Intermediate Hamiltonians for the attractive Hellmann potential in two dimensions

In the continuum in two dimensions, H = −½∇² + V(r) in atomic units, with V(r) = −(1 + 4e^(−5r))/r. Bound the lowest level E with |m| = 1 and with |m| = 2, by splitting off a solvable Coulomb Hamiltonian H₀ and projecting the rest on N functions. Errors, in brackets, are relative to the binding energy.

Bounds are rounded outwards (lower ones down, upper ones up), and the Sturmians' κ and Z in the safe direction. Errors come from the printed numbers.

Write H = H₀ + W with W > 0. By Cauchy–Schwarz, W ≥ Σ|i⟩(B⁻¹)ᵢⱼ⟨j| for any N functions, where Bᵢⱼ = ⟨i|1/W|j⟩. Bazley takes H₀'s lowest eigenstates, so the levels are bounded below by those of an N×N matrix, but capped at the first level of H₀ that is left out. Ritz's upper bound uses ⟨i|W|j⟩ in place of B⁻¹. Integrals and eigenvalues are enclosed in interval arithmetic, and errors are measured from the middle of a validated node count's interval. The tables give that matrix's lowest eigenvalue, the cap, and the resulting bounds.

For |m| = 1, −0.25212 < E < −0.25211, and the next level is between −0.08651 and −0.08650. The base potential −5/r leaves W = 4/r − 4e^(−5r)/r. H₀'s levels begin −50/9, −2 and −50/49, and its first two reduced radial functions are r^(3/2) e^(−10r/3) and (1 − 4r/3)r^(3/2) e^(−2r). In the first, ⟨1/W⟩ ≈ 0.1613685, whose inverse 6.19700 replaces ⟨W⟩ = 2480/343 ≈ 7.23032. For N = 2, with normalized functions, B ≈ [[0.1613685, −0.05144959], [−0.05144959, 0.4517985]] and B⁻¹ ≈ [[6.43047, 0.732285], [0.732285, 2.29677]].
N | matrix's lowest | cap | lower | Ritz | lower, next level
1 | 0.6414 | −2 | −2.00 (693%) | 1.68 (766%) | −2.00 (2210%)
2 | −0.2014 | −50/49 | −1.021 (305%) | −0.165 (35%) | −1.021 (1080%)
3 | −0.253022 | −50/81 | −0.618 (145%) | −0.2472 (1.9%) | −0.618 (614%)
4 | −0.25427 | −50/121 | −0.414 (64%) | −0.2503 (0.72%) | −0.414 (379%)
6 | −0.25427 | −2/9 | −0.2543 (0.87%) | −0.2503 (0.72%) | −0.223 (158%)
The cap sets the lower bound on E at N = 1, 2, 3 and 4.

Bound Coulomb states are not complete, but the Sturmians Sₙ, which are r^(3/2) e^(−κr) times Laguerre polynomials orthonormal in the weight 1/r, are. With a base −Z/r, they make H₀ + ½κ² diagonal, with entries κ(n + 1.5) − Z for n = 0, 1, …. Projecting W on Sₙ/r then proves E ≥ −½κ² if that diagonal plus B⁻¹ is positive, and no omitted entry is negative. Any Z ≥ 5 keeps W positive, and Z is taken about as large as the omitted entries allow. The Ritz column uses its own κ, at which −½κ² is its result. For N = 1, κ = 2 and Z = 5 give the entries −2 and 0, and B⁻¹ ≈ 3.52700 lifts the first to 1.5. For N = 2, κ = 1.429 and Z = 5 give the entries −2.8565, −1.4275 and 0.0015. Then B ≈ [[0.26718574, 0.020626766], [0.020626766, 0.27696074]], and the sum [[0.907858, −0.280352], [−0.280352, 2.20400]] has determinant 1.9.
N | κ | Z | lower | Sturmian Ritz | time
1 | 2 | 5 | −2.00 (693%) | −0.240 (4.8%) | 30 ms
2 | 1.429 | 5 | −1.022 (305%) | −0.2429 (3.7%) | 0.1 s
3 | 1.112 | 5 | −0.619 (146%) | −0.2451 (2.8%) | 0.2 s
4 | 0.91 | 5 | −0.415 (65%) | −0.2466 (2.2%) | 0.3 s
6 | 0.714 | 5.35 | −0.2549 (1.1%) | −0.2490 (1.2%) | 0.5 s
From below, these Sturmians don't beat the best result with six bound states.

For |m| = 2, −0.08003352 < E < −0.08003351, and the next level is between −0.04084 and −0.04083. With the base −5/r, H₀'s levels begin −2, −50/49 and −50/81, and its first two reduced radial functions are r^(5/2) e^(−2r) and (1 − 4r/7)r^(5/2) e^(−10r/7). In the first, ⟨1/W⟩ ≈ 0.376352, whose inverse 2.65709 replaces ⟨W⟩ = 185680/59049 ≈ 3.14451. For N = 2, with normalized functions, B ≈ [[0.376352, −0.125853], [−0.125853, 0.825467]] and B⁻¹ ≈ [[2.79983, 0.426870], [0.426870, 1.27652]].
N | matrix's lowest | cap | lower | Ritz | lower, next level
1 | 0.6571 | −50/49 | −1.021 (1180%) | 1.15 (1540%) | −1.021 (2400%)
2 | 0.0219 | −50/81 | −0.618 (672%) | 0.060 (175%) | −0.618 (1410%)
3 | −0.06510 | −50/121 | −0.414 (417%) | −0.0595 (26%) | −0.414 (914%)
4 | −0.07863 | −50/169 | −0.296 (270%) | −0.0779 (2.7%) | −0.296 (625%)
6 | −0.08003663 | −50/289 | −0.1731 (116%) | −0.0800288 (0.0059%) | −0.174 (326%)
The cap sets the lower bound on E at N = 1, 2, 3, 4 and 6.

With Sturmians, the entries are κ(n + 2.5) − Z. For N = 1, κ = 1.43 and Z = 5 give the entries −1.425 and 0.005, and B⁻¹ ≈ 3.97188 lifts the first to 2.5. For N = 2, κ = 1.112 and Z = 5 give the entries −2.22, −1.108 and 0.004. Then B ≈ [[0.250754, 0.00118739], [0.00118739, 0.251942]], and the sum [[1.76806, −0.0187955], [−0.0187955, 2.86126]] has determinant 5.1.
N | κ | Z | lower | Sturmian Ritz | time
1 | 1.43 | 5 | −1.023 (1180%) | −0.0800319 (0.0020%) | 40 ms
2 | 1.112 | 5 | −0.619 (673%) | −0.0800320 (0.0019%) | 0.1 s
3 | 0.91 | 5 | −0.415 (419%) | −0.0800320 (0.0019%) | 0.2 s
4 | 0.77 | 5 | −0.297 (271%) | −0.0800321 (0.0018%) | 0.2 s
6 | 0.589 | 5 | −0.1735 (117%) | −0.0800323 (0.0015%) | 0.4 s
From below, these Sturmians don't beat the best result with six bound states.